A Delsarte–Yudin test of the axes through the matrices of AGL(1, 5) as a ground state of exp(−2r)/r on ℝP¹⁵

N = 20 undirected axes in ℝ¹⁶ act as classical particles. Two at an angle θ have the distance r = sin θ. The energy E sums exp(−2r)/r over all 190 pairs, and E₀ is its minimum. The candidate is the axes through the maps z ↦ az + b of GF(5), a ≠ 0, as orthogonal 4×4 matrices on the vectors of zero sum, scaled to unit Frobenius norm.

Bounds are rounded outwards (lower ones down, upper ones up). Unlike other decimals, differences from a bound (also as percentages) use its printed value.

If g⁻¹g′ fixes j points, the inner product of g and g′ is (j − 1)/4. Besides the identity, the group has 4 elements with j = 0, 15 elements with j = 1. For axes these inner products are squared.

Write exp(−2r)/r as f(t), with t = cos²θ. The zonal polynomials of ℝP¹⁵ are P₁ = (16t − 1)/15, P₂ = (120t² − 36t + 1)/85, P₃ = (704t³ − 440t² + 60t − 1)/323, … Decimals are calculated from unrounded values, and then rounded.
t | partners n | f | P₁ | P₂ | P₃
0 | 15 | 0.13533528 | −1/15 | 1/85 | −1/323
1/16 | 4 | 0.14893841 | 0 | −5/544 | 77/20672
So E/N = ½ Σ n f = 1.3128914. The candidate's structure factors S_k = 1 + Σ n P_k are S₁ = 0, S₂ = 155/136, S₃ = 5005/5168, so it's a 1-design. Any configuration's S_k are sums of squares, and for h = Σ c_k P_k,
2E/N = 20c₀ − h(1) + Σ n (f − h) + Σ_(k≥1) c_k S_k.
A bound needs h ≤ f and c₁, c₂, … ≥ 0.

Interpolating f at its own 0, 1/16, 1/16 gives Newton coefficients 0.13533528, 0.21765003, 0.24970744, and h = 0.15056411 + 0.25964583 P₁ + 0.17687611 P₂. It proves E₀/N ≥ 1.2120, and misses the candidate by (c₂S₂)/2 ≈ 0.101.

With S₁ = 0 the 19 partners have the mean t = 1/76, so Jensen's inequality suggests a tangent there. At t = 1/76, f = 0.13804495 and f′ = 0.20890498, so the tangent is h = 0.14835276 + 0.19584842 P₁. The slack f − h = (t − 1/76)² f⁽²⁾(ξ)/2 is nonnegative, like every derivative of f. Hence E₀/N ≥ (20c₀ − h(1))/2 ≈ (20 × 0.14835276 − 0.34420118)/2, and
1.31142 ≤ E₀/N ≤ 1.31290.

These bounds differ by 0.00148, which is 1.2% of the 0.123 saved over random positions. Of the slack, 20.0% comes from t = 0 and 80.0% from t = 1/16. The candidate is not a ground state: numerical descent reaches a verified E/N ≤ 1.31170, which is below the candidate's E/N by 0.00119, or 80% of the gap. So 1.31142 ≤ E₀/N ≤ 1.31170.